BHe⁶⁺ at a bond length of 6, lowest δ state: a moment bootstrap for the energy, and which identities to add

An electron moves around two fixed nuclei on the z axis: A, of charge 5, at z = −3, and B, of charge 2, at z = 3. The boron nucleus is A, not B. The electron's distances are a from A and b from B. E is the lowest level with angular momentum 2 about the z axis. In atomic units, without the constant Coulomb energy between A and B,
  H = −∇²/2 + V, with V = −5/a − 2/b.
A large variational calculation gives E ≈ −1.71219 (computed), and the continuum for this symmetry starts at 0. The task is to prove a lower bound without a basis set.

Use the prolate spheroidal coordinates λ = (a + b)/6 and μ = (a − b)/6, and let p = λ² − μ², so that λ ≥ 1, −1 ≤ μ ≤ 1 and V = μ/p − 7λ/(3p). The lowest state is unique and has no nodes beyond those that its symmetry forces, so it is χ times a function of λ and μ, where χ = (x + iy)². As ∇²χ = 0, ∇²(χf) = χΔf, where Δf = ∇²f + 2∇χ·∇f/χ. Then
  |∇λ|² = (λ² − 1)/(9p), |∇μ|² = (1 − μ²)/(9p), ∇λ·∇μ = 0, Δλ = 2λ/(3p), Δμ = −2μ/(3p).

Let ψ be the lowest state, ⟨X⟩ the mean of X with weight |ψ|², and g = ∇ ln(ψ/χ). For any function f, ⟨f(H − E)⟩ = 0, which after integrating by parts reads
  ⟨f|g|²/2 + f(V − E) − Δf/4⟩ = 0.
For any vector field Y, integrating by parts gives
  ⟨Y·g + div Y/2⟩ = 0,
where div includes the weight |χ|², so that div(h∇v) = ∇h·∇v + hΔv. Here Y and ∇f must stay bounded near the charges, have no jumps, and grow at most like a power, so that no boundary term is left. The bootstrap keeps a few of these identities, forgets that they come from a wave function, and allows any probability distribution of the configuration and of g that satisfies them. The bound is the lowest energy of any allowed distribution. An identity that this distribution already satisfies can't improve it alone. One that it violates may not either, if other distributions tie with it. To prove a bound, add the identities with multipliers, so that f and Y become sums. Completing the square in g gives
  ⟨f(V − E) − Δf/4 + div Y/2 − |Y|²/(2f)⟩ ≤ 0, provided that f ≥ 0.
So if the function in these brackets is nowhere negative with E₀ in place of E, then (E − E₀)⟨f⟩ ≥ 0, and E ≥ E₀. “Proved” means that this was verified rigorously for all configurations by Bernstein subdivision. Proved bounds are rounded down, and the gaps and their percentages come from the bounds and E as printed. Limits are for ε → 0⁺, and a vanishing probability can still add to a mean that is large there. The distributions are rounded, so they meet even the kept identities only to within about 3% of their terms.

Each round scans a list of 28 simple identities for single additions, taking each f with its matching Y. It also looks for groups, by adding all the identities up to some degree and, if they gain, dropping the least useful in turn. It sets aside additions that gain too little, are numerically doubtful, or would bring more than 6 new identities or 17 in all. Of the rest it keeps the one with the largest estimate of ln(old gap/new gap)/(n + 1), even if another has a better bound. Here n is the number of identities added, and the gap is to the computed E. Any other additions shown are picked afterwards, and only if their bounds are worse and don't nearly tie. The tests on the distributions also come afterwards, and play no part in the choice.

Start with (1) and (2):
  (1) f = 1: ⟨|g|²⟩/2 + ⟨μ/p⟩ − 7⟨λ/p⟩/3 − E = 0.
  (2) Y = ∇λ: ⟨∇λ·g⟩ + ⟨λ/p⟩/3 = 0.
With f = 1 and Y = 10∇λ, E ≥ −5.6 is proved, which leaves a gap of 3.9 to the computed E.
The allowed distribution with the lowest energy is about this one (computed), which no wave function has:
  probability 1 at λ = 1/ε + 1, μ = 0 (far away, in the midplane), with g = −10∇λ
  probability 6.7ε at λ = 1, μ = ε − 1 (at A), with g = −10∇λ

Round 1. Some of the candidate identities, tested on this distribution with E = −5.6:
  (3) Y = μ∇μ: ⟨μ∇μ·g⟩ + ⟨1/p⟩/18 − 7⟨μ²/p⟩/18 = 0.
    Here the left side is 0 + 0.19 − 1.30 ≈ −1.11.
  (4) Y = ∇μ: ⟨∇μ·g⟩ − ⟨μ/p⟩/3 = 0.
    Here the left side is 0 + 1.12 ≈ 1.12.
  (5) f = μ: ⟨μ|g|²⟩/2 + ⟨μ/p⟩/6 − 7⟨λμ/p⟩/3 + ⟨μ²/p⟩ − E⟨μ⟩ = 0.
    Here the left side is 0 − 0.56 + 7.82 + 3.35 + 0 ≈ 10.61.
  (6) Y = μ∇λ: ⟨μ∇λ·g⟩ + ⟨λμ/p⟩/3 = 0.
    Here the left side is 0 − 1.12 ≈ −1.12.
Adding identities to those kept so far would give (computed):
  (3): E ≥ −1.8
  (4): E ≥ −2.7
  (5) and (6): E ≥ −5.3
Keep (3). With f = 1 and Y = 5.4∇λ − 6μ∇μ, E ≥ −1.843 is proved, which leaves a gap of 0.13.
The allowed distribution with the lowest energy is about this one (computed), which no wave function has:
  probability 1 at λ = 1.31, μ = −0.75 (1.7 from A), with g = −5.4∇λ − 4.5∇μ

Round 2. Some of the candidate identities, tested on this distribution with E = −1.843:
  (4) as above.
    Here the left side is −0.190 + 0.217 ≈ 0.027.
  (7) Y = λ∇μ: ⟨λ∇μ·g⟩ − ⟨λμ/p⟩/3 = 0.
    Here the left side is −0.248 + 0.284 ≈ 0.036.
Adding identities to those kept so far would give (computed):
  (4): E ≥ −1.752
  (7): E ≥ −1.785
Keep (4). With f = 1 and Y = 5.25∇λ + (3.2 − 2.02μ)∇μ, E ≥ −1.753 is proved, which leaves a gap of 0.041.
The allowed distribution with the lowest energy is about this one (computed), which no wave function has:
  probability 0.974 at λ = 1.33, μ = −0.74 (1.8 from A), with g = −5.25∇λ − 4.69∇μ
  probability 0.026 at λ = 1.32, μ = 1 (on the axis, 0.96 from B), with g = −5.25∇λ − 1.2∇μ

Round 3. Some of the candidate identities, tested on this distribution with E = −1.753:
  (8) f = λ: ⟨λ|g|²⟩/2 − ⟨λ/p⟩/6 − 7⟨λ²/p⟩/3 + ⟨λμ/p⟩ − E⟨λ⟩ = 0.
    Here the left side is 1.89 − 0.18 − 3.43 − 0.74 + 2.33 ≈ −0.13.
  (9) Y = λ∇λ: ⟨λ∇λ·g⟩ + 7⟨λ²/p⟩/18 − ⟨1/p⟩/18 = 0.
    Here the left side is −0.496 + 0.572 − 0.046 ≈ 0.030.
  (10) Y = μ²∇μ: ⟨μ²∇μ·g⟩ + ⟨μ/p⟩/9 − 4⟨μ³/p⟩/9 = 0.
    Here the left side is −0.103 − 0.062 + 0.128 ≈ −0.037.
Adding identities to those kept so far would give (computed):
  (8) and (9): E ≥ −1.751
  (10): E ≥ −1.723
Keep (10). With f = 1 and Y = 5.19∇λ + (3.87 − 1.884μ − 0.87μ²)∇μ, E ≥ −1.7234 is proved, which leaves a gap of 0.011.
The allowed distribution with the lowest energy is about this one (computed), which no wave function has:
  probability 0.876 at λ = 1.33, μ = −0.66 (2.0 from A), with g = −5.19∇λ − 4.73∇μ
  probability 0.12 at λ = 1.33, μ = −1 (on the axis, 0.99 from A), with g = −5.19∇λ − 4.88∇μ
  probability 0.004 at λ = 1.3, μ = 1 (on the axis, 0.90 from B), with g = −5.19∇λ − 1.1∇μ

Round 4. Some of the candidate identities, tested on this distribution with E = −1.7234:
  (7) as above.
    Here the left side is −0.259 + 0.259 ≈ 0.000.
  (11) Y = μ³∇μ: ⟨μ³∇μ·g⟩ + ⟨μ²/p⟩/6 − ⟨μ⁴/p⟩/2 = 0.
    Here the left side is 0.056 + 0.075 − 0.143 ≈ −0.012.
  (6) as above.
    Here the left side is 0.259 − 0.259 ≈ 0.000.
  (8) as above.
    Here the left side is 1.87 − 0.18 − 3.38 − 0.78 + 2.29 ≈ −0.18.
  (9) as above.
    Here the left side is −0.482 + 0.563 − 0.045 ≈ 0.036.
Adding identities to those kept so far would give (computed):
  (7): no gain (meaning under about 1% of what is left to gain)
  (11): E ≥ −1.7187
  (6): no gain
  (8) and (9): no gain
Keep (11). With f = 1 and Y = 5.18∇λ + (4.18 − 1.484μ − 1.2μ² − 0.44μ³)∇μ, E ≥ −1.7188 is proved, which leaves a gap of 0.0066.
The allowed distribution with the lowest energy is about this one (computed), which no wave function has:
  probability 0.59 at λ = 1.33, μ = −0.83 (1.5 from A), with g = −5.18∇λ − 4.84∇μ
  probability 0.41 at λ = 1.33, μ = −0.5 (2.5 from A), with g = −5.18∇λ − 4.68∇μ

Round 5. Some of the candidate identities, tested on this distribution with E = −1.7188:
  (6) as above.
    Here the left side is 0.260 − 0.261 ≈ −0.001.
  (8) as above.
    Here the left side is 1.87 − 0.18 − 3.37 − 0.78 + 2.29 ≈ −0.17.
  (9) as above.
    Here the left side is −0.480 + 0.561 − 0.045 ≈ 0.036.
  (7) as above.
    Here the left side is −0.262 + 0.261 ≈ −0.001.
  (12) Y = λμ∇μ: ⟨λμ∇μ·g⟩ + ⟨λ/p⟩/18 − 7⟨λμ²/p⟩/18 = 0.
    Here the left side is 0.171 + 0.060 − 0.230 ≈ 0.001.
  (5) as above.
    Here the left side is −0.98 − 0.10 + 1.83 + 0.44 − 1.19 ≈ 0.00.
Adding identities to those kept so far would give (computed):
  (12): no gain
  (6): no gain
  (6), (7), (8) and (9): E ≥ −1.7148
  (5) and (6): no gain
Keep (6), (7), (8) and (9). Leaving one of them out would give, for example (computed):
  (6), (8) and (9) alone: E ≥ −1.7184
  (6), (7) and (8) alone: no gain
With f = 1 + 0.954λ and Y = (4.931 + 5.3λ − 0.35μ)∇λ + (2.76 + 5λ − 3.603μ − 3μ² − 1.1μ³)∇μ, E ≥ −1.7149 is proved, which leaves a gap of 0.0027.
The allowed distribution with the lowest energy is about this one (computed), which no wave function has:
  probability 0.561 at λ = 1.29, μ = −0.83 (1.4 from A), with g = −5.41∇λ − 4.82∇μ
  probability 0.41 at λ = 1.32, μ = −0.5 (2.5 from A), with g = −5.36∇λ − 4.67∇μ
  probability 0.029 at λ = 2.7, μ = −1 (on the axis, 5.1 from A), with g = −5.48∇λ − 5.02∇μ
  probability 0.024ε at λ = 1/ε + 1, μ = 0 (far away, in the midplane), with g = −5.56∇λ − 5.24∇μ

Round 6. Some of the candidate identities, tested on this distribution with E = −1.7149:
  (13) Y = λ²∇μ: ⟨λ²∇μ·g⟩ − ⟨λ²μ/p⟩/3 = 0.
    Here the left side is −0.346 + 0.356 ≈ 0.010.
  (14) Y = μ²∇λ: ⟨μ²∇λ·g⟩ + ⟨λμ²/p⟩/3 = 0.
    Here the left side is −0.206 + 0.205 ≈ −0.001.
  (15) f = λ²: ⟨λ²|g|²⟩/2 + ⟨1/p⟩/18 − 7⟨λ²/p⟩/18 − 7⟨λ³/p⟩/3 + ⟨λ²μ/p⟩ − E⟨λ²⟩ = 0.
    Here the left side tends to +∞.
  (16) Y = λ²∇λ: ⟨λ²∇λ·g⟩ + 4⟨λ³/p⟩/9 − ⟨λ/p⟩/9 = 0.
    Here the left side tends to −∞.
  (17) f = μ²: ⟨μ²|g|²⟩/2 − ⟨1/p⟩/18 + 7⟨μ²/p⟩/18 − 7⟨λμ²/p⟩/3 + ⟨μ³/p⟩ − E⟨μ²⟩ = 0.
    Here the left side is 0.78 − 0.05 + 0.18 − 1.43 − 0.37 + 0.89 ≈ 0.00.
Adding identities to those kept so far would give (computed):
  (13): E ≥ −1.71462
  (14): E ≥ −1.71446
  (15) and (16): E ≥ −1.71275
  (14) and (17): E ≥ −1.71444
Keep (15) and (16). Leaving one of them out would give, for example (computed):
  (15) alone: E ≥ −1.71288
With f = 1 − 0.035λ + 0.0073λ² and Y = (4.82183 + 0.2λ + 0.024μ − 0.04λ²)∇λ + (4.174 − 0.1λ − 1.422μ − 1.17μ² − 0.44μ³)∇μ, E ≥ −1.71277 is proved, which leaves a gap of 0.00058.
The allowed distribution with the lowest energy is about this one (computed), which no wave function has:
  probability 0.427 at λ = 1.33, μ = −0.5 (2.5 from A), with g = −5.18∇λ − 4.67∇μ
  probability 0.3 at λ = 1.19, μ = −0.83 (1.1 from A), with g = −5.14∇λ − 4.83∇μ
  probability 0.27 at λ = 1.71, μ = −0.85 (2.6 from A), with g = −5.23∇λ − 4.82∇μ
  probability 0.003 at λ = 2.1, μ = 1 (on the axis, 3.3 from B), with g = −5.31∇λ − 0.97∇μ

Round 7. Some of the candidate identities, tested on this distribution with E = −1.71277:
  (18) f = λμ: ⟨λμ|g|²⟩/2 + ⟨λμ²/p⟩ − 7⟨λ²μ/p⟩/3 − E⟨λμ⟩ = 0.
    Here the left side is −1.37 + 0.59 + 2.41 − 1.66 ≈ −0.03.
  (19) Y = λμ∇λ: ⟨λμ∇λ·g⟩ + 7⟨λ²μ/p⟩/18 − ⟨μ/p⟩/18 = 0.
    Here the left side is 0.375 − 0.402 + 0.033 ≈ 0.006.
  (5) as above.
    Here the left side is −0.97 − 0.10 + 1.80 + 0.44 − 1.18 ≈ −0.01.
  (17) as above.
    Here the left side is 0.73 − 0.05 + 0.17 − 1.37 − 0.35 + 0.88 ≈ 0.01.
  (14) as above.
    Here the left side is −0.199 + 0.195 ≈ −0.004.
Adding identities to those kept so far would give (computed):
  (18) and (19): E ≥ −1.71269
  (5), (14) and (17): E ≥ −1.71239
  (5): E ≥ −1.71267
Keep (5), (14) and (17). Leaving one of them out would give, for example (computed):
  (5) and (14) alone: E ≥ −1.71265
  (14) and (17) alone: E ≥ −1.71267
  (5) and (17) alone: E ≥ −1.71265
With f = 1 + 0.009λ − 0.38μ + 0.008λ² − 0.279μ² and Y = (4.79333 + 0.47λ − 1.988μ − 0.04λ² − 1.5μ²)∇λ + (4.085 + 0.08λ − 3.10925μ − 1.775μ² − 0.073μ³)∇μ, E ≥ −1.712392 is proved, which leaves a gap of 0.00020.
The allowed distribution with the lowest energy is about this one (computed), which no wave function has:
  probability 0.317 at λ = 1.23, μ = −0.5 (2.2 from A), with g = −5.19∇λ − 4.64∇μ
  probability 0.28 at λ = 1.21, μ = −0.85 (1.1 from A), with g = −5.17∇λ − 4.88∇μ
  probability 0.27 at λ = 1.64, μ = −0.81 (2.5 from A), with g = −5.24∇λ − 4.83∇μ
  probability 0.13 at λ = 1.61, μ = −0.57 (3.1 from A), with g = −5.25∇λ − 4.67∇μ
  probability 0.003 at λ = 2.3, μ = 0.6 (5.1 from B), with g = −5.35∇λ − 2.38∇μ

Round 8. Some of the candidate identities, tested on this distribution with E = −1.712392:
  (13) as above.
    Here the left side is −0.349 + 0.344 ≈ −0.005.
  (20) Y = μ³∇λ: ⟨μ³∇λ·g⟩ + ⟨λμ³/p⟩/3 = 0.
    Here the left side is 0.150 − 0.151 ≈ −0.001.
  (19) as above.
    Here the left side is 0.369 − 0.401 + 0.033 ≈ 0.001.
  (21) Y = λ³∇μ: ⟨λ³∇μ·g⟩ − ⟨λ³μ/p⟩/3 = 0.
    Here the left side is −0.474 + 0.469 ≈ −0.005.
  (22) f = μ³: ⟨μ³|g|²⟩/2 − ⟨μ/p⟩/6 + 2⟨μ³/p⟩/3 − 7⟨λμ³/p⟩/3 + ⟨μ⁴/p⟩ − E⟨μ³⟩ = 0.
    Here the left side is −0.54 + 0.10 − 0.23 + 1.05 + 0.28 − 0.65 ≈ 0.01.
Adding identities to those kept so far would give (computed):
  (13): no gain
  (19): E ≥ −1.712383
  (21): no gain
  (20) and (22): E ≥ −1.712310
Keep (20) and (22). Leaving one of them out would give, for example (computed):
  (20) alone: no gain
  (22) alone: no gain
With f = 1 − 0.0028λ − 0.2μ + 0.0073λ² − 0.416μ² − 0.25μ³ and Y = (4.82395 + 0.379λ − 1.039μ − 0.04λ² − 2.2μ² − 1.3μ³)∇λ + (4.19336 + 0.02λ − 2.44395μ − 3.0033μ² − 1.379μ³)∇μ, E ≥ −1.712315 is proved, which leaves a gap of 0.00013.

With 17 identities, the gap is 0.0032% of the first one, and 0.0073% of the binding energy.